The best shape of cluster for the spinless t–V model on the honeycomb lattice at n = 3/8

Spinless fermions move on an infinite two-dimensional lattice with sites A and B in each cell. Each cell's bonds, with the far end's cell offset in brackets, are A–B, B–A(1,0), B–A(0,1). Each site has three bonds.

  H = Σ_bonds [−t T_ij + V n_i n_j],

with T_ij = c†_i c_j + h.c. and n_i = c†_i c_i. Here t = 1 and V = 6. There are n = 3/8 fermions per site, or 3/4 per cell, and e is the ground-state energy per site.

Which of these clusters of eight sites gives the highest lower bound on e? Sites are named by position, so B10 is site B of cell (1,0).
  (a) A02 B02 A03 B11 A12 B20 A21 B21
  (b) A02 B02 B10 A11 B11 A12 A20 B20
  (c) A01 B01 A02 B02 A10 B10 A11 A12
  (d) A01 B01 A02 A10 B10 A11 B11 A12
  (e) A01 B01 A02 A10 B10 A11 B11 A20
  (f) A01 B01 B10 A11 B11 A20 B20 A21
  (g) A00 B00 A01 B01 A02 A10 B10 A11
  (h) A00 B00 A01 B01 A10 B10 A11 B11
  (i) A01 B01 A02 B02 B10 A11 B11 A12

Bounds are rounded outwards (lower ones down, upper ones up). Gaps come from the printed numbers.

Averaging a ground state over the lattice's symmetries keeps its energy and gives equivalent terms equal means. All sites are equivalent. So if a cluster operator h has the same total coefficient, for each type of term, as one cell of H − μ Σ n_i, then 2e − 0.75μ = ⟨h⟩, which is at least the lowest level λ of h over all sectors of particle number. Each bound has its own best μ, and a cluster's means refer to a mixture of the lowest states of h with the right density. A cell has three bonds, so with the sites numbered as listed, equal weights are:
cluster | bonds | shape | weight of a bond | of a site
(a) | 12 23 25 45 47 67 78 | tree | 3/7 | 1/4
(b) | 12 26 34 37 45 56 78 | path | 3/7 | 1/4
(c) | 12 23 27 34 48 56 67 | tree | 3/7 | 1/4
(d) | 12 23 26 45 56 67 78 | tree | 3/7 | 1/4
(e) | 12 23 26 45 56 58 67 | tree | 3/7 | 1/4
(f) | 12 24 34 36 45 58 67 78 | 6-ring, two dangling sites | 3/8 | 1/4
(g) | 12 23 26 34 45 48 67 78 | 6-ring, two dangling sites | 3/8 | 1/4
(h) | 12 23 25 34 47 56 67 78 | 6-ring, two dangling sites | 3/8 | 1/4
(i) | 12 23 26 34 48 56 67 78 | 6-ring, two dangling sites | 3/8 | 1/4

Upper bounds come from trial states. Uncorrelated sites, filled at random, have energy 81/64. A Hartree–Fock state in a tripled cell (densities that differ by up to 0.92 on equivalent sites) gives e ≤ −0.1912. Separate strips holding 11/12 of the bonds, in matrix-product states of bond dimension 120, give e ≤ −0.3013. A gap is the distance from a lower bound to −0.3013, relative to the energy 81/64 + 0.3013 ≈ 1.5669 gained over the uncorrelated sites.

Each bound is at its best μ. N lists the particle numbers in one optimal mixture, with uncertified probabilities.
cluster | equal weights | optimized weights | gap | N | seconds
(a) | −0.6125 | −0.5864 | 18% | 2 (0.51), 4 (0.48), 5 (0.01) | <0.1
(b) | −0.8047 | −0.7114 | 26% | 3 | 0.2
(c) | −0.7982 | −0.5734 | 17% | 3 | 0.2
(d) | −0.7968 | −0.5150 | 14% | 2 (0.12), 3 (0.76), 4 (0.12) | 0.2
(e) | −0.6854 | −0.4966 | 12% | 2 (0.30), 3 (0.55), 5 (0.15) | 0.1
(f) | −0.6816 | −0.5279 | 14% | 2 (0.088), 3 (0.825), 4 (0.087) | 0.1
(g) | −0.6458 | −0.5213 | 14% | 2 (0.20), 3 (0.70), 5 (0.10) | 0.1
(h) | −0.5824 | −0.5192 | 14% | 2 (0.416), 3 (0.168), 4 (0.416) | <0.1
(i) | −0.6364 | −0.4943 | 12% | 2 (0.15), 3 (0.70), 4 (0.15) | 0.1

Cluster (i) is best after optimization, while with equal weights (h) is best. Reweighting helps (d) most, by 0.2818.

The weights of (b), at μ = 0.98, round to
  h = −0.12(T_12 + T_78)/2 − 0.83(T_26 + T_37)/2 − 1.25(T_34 + T_56)/2 − 0.8 T_45 + 2.2(n_1 n_2 + n_7 n_8)/2 + 3.95(n_2 n_6 + n_3 n_7)/2 + 7.87(n_3 n_4 + n_5 n_6)/2 + 3.98 n_4 n_5 − 0.12(n_1 + n_8)/2 − 0.33(n_2 + n_7)/2 − 0.64(n_3 + n_6)/2 − 0.87(n_4 + n_5)/2.
With 0, 1, 2, … fermions the lowest levels are about 0.00, −1.58, −2.148, −2.158, −2.03, −0.67, 2.19, 7.62, 16.04. The proved minimum gives e ≥ [−2.1579 + 0.98 × 0.75]/2 ≥ −0.7115. A separate certificate, not shown, has less rounded coefficients, and its own minimum over all particle numbers gives −0.7114.

The weights of (e), at μ = 1.49, round to
  h = −0.88(T_12 + T_23 + T_45 + T_58)/4 − 1.74(T_26 + T_56)/2 − 0.38 T_67 + 7.81(n_1 n_2 + n_2 n_3 + n_4 n_5 + n_5 n_8)/4 + 6.5(n_2 n_6 + n_5 n_6)/2 + 3.69 n_6 n_7 − 0.9(n_1 + n_3 + n_4 + n_8)/4 − 1.02(n_2 + n_5)/2 − 0.63 n_6 − 0.43 n_7.
The levels are about 0.00, −1.88, −2.110, −2.111, −2.05, −2.113, 0.60, 4.99, 15.02. The proved minimum gives e ≥ [−2.1133 + 1.49 × 0.75]/2 = −0.4979. A separate certificate with less rounded coefficients gives −0.4966.

For (i), at μ = 1.69, h is the sum over rows of the coefficient times the average of the operators.
operators | equal share | mean at equal shares (uncertified) | optimized coefficient, rounded
T_ij, total −3:
  T_12, T_56 | 1/4 | 0.72 | −0.59
  T_23, T_67 | 1/4 | 0.31 | −0.99
  T_26 | 1/8 | 0.12 | −1.12
  T_34, T_78 | 1/4 | 0.43 | −0.22
  T_48 | 1/8 | 0.68 | −0.08
n_i n_j, total 18:
  n_1 n_2, n_5 n_6 | 1/4 | 0.004 | 5.87
  n_2 n_3, n_6 n_7 | 1/4 | 0.01 | 5.82
  n_2 n_6 | 1/8 | 0.02 | 2.87
  n_3 n_4, n_7 n_8 | 1/4 | 0.005 | 2.73
  n_4 n_8 | 1/8 | 0.003 | 0.71
n_i, total −3.38:
  n_1, n_5 | 1/4 | 0.61 | −0.7
  n_2, n_6 | 1/4 | 0.29 | −1.18
  n_3, n_7 | 1/4 | 0.21 | −0.98
  n_4, n_8 | 1/4 | 0.39 | −0.52
The levels are about 0.00, −1.94, −2.252, −2.257, −2.256, −0.99, 0.85, 5.32, 14.62. The proved minimum gives e ≥ [−2.2570 + 1.69 × 0.75]/2 ≥ −0.4948. A separate certificate with less rounded coefficients gives −0.4943. Equal weights let ⟨T_12⟩ exceed ⟨T_26⟩ by 0.60, and the optimum brings both to about 0.41.

The gap 0.1930 of (i) splits among the terms of H by the difference of their uncertified means:
term | coefficient per site | mean in the bound | in the best trial state | part of the gap
T_ij | −1.5 | 0.4088 | 0.2623 | 0.220
n_i n_j | 9 | 0.0132 | 0.0102 | −0.027

Two shapes can share H, each adding its own λ. Pairing (i) with (a), (b), (c), (d), (e), (f), (g) or (h) gains nothing at this precision.

Result: −0.4943 ≤ e ≤ −0.3013, a gap of 12%. The lower bound comes from the separate certificate for cluster (i). The best mean-field energy found, −0.1912, is too high by 0.1101 to 0.3031.

With V set to zero, the optimized bounds become (a) −0.8218, (b) −0.9054, (c) −0.8337, (d) −0.8151, (e) −0.7961, (f) −0.8045, (g) −0.8125, (h) −0.7972 and (i) −0.8121, so now (e) is best.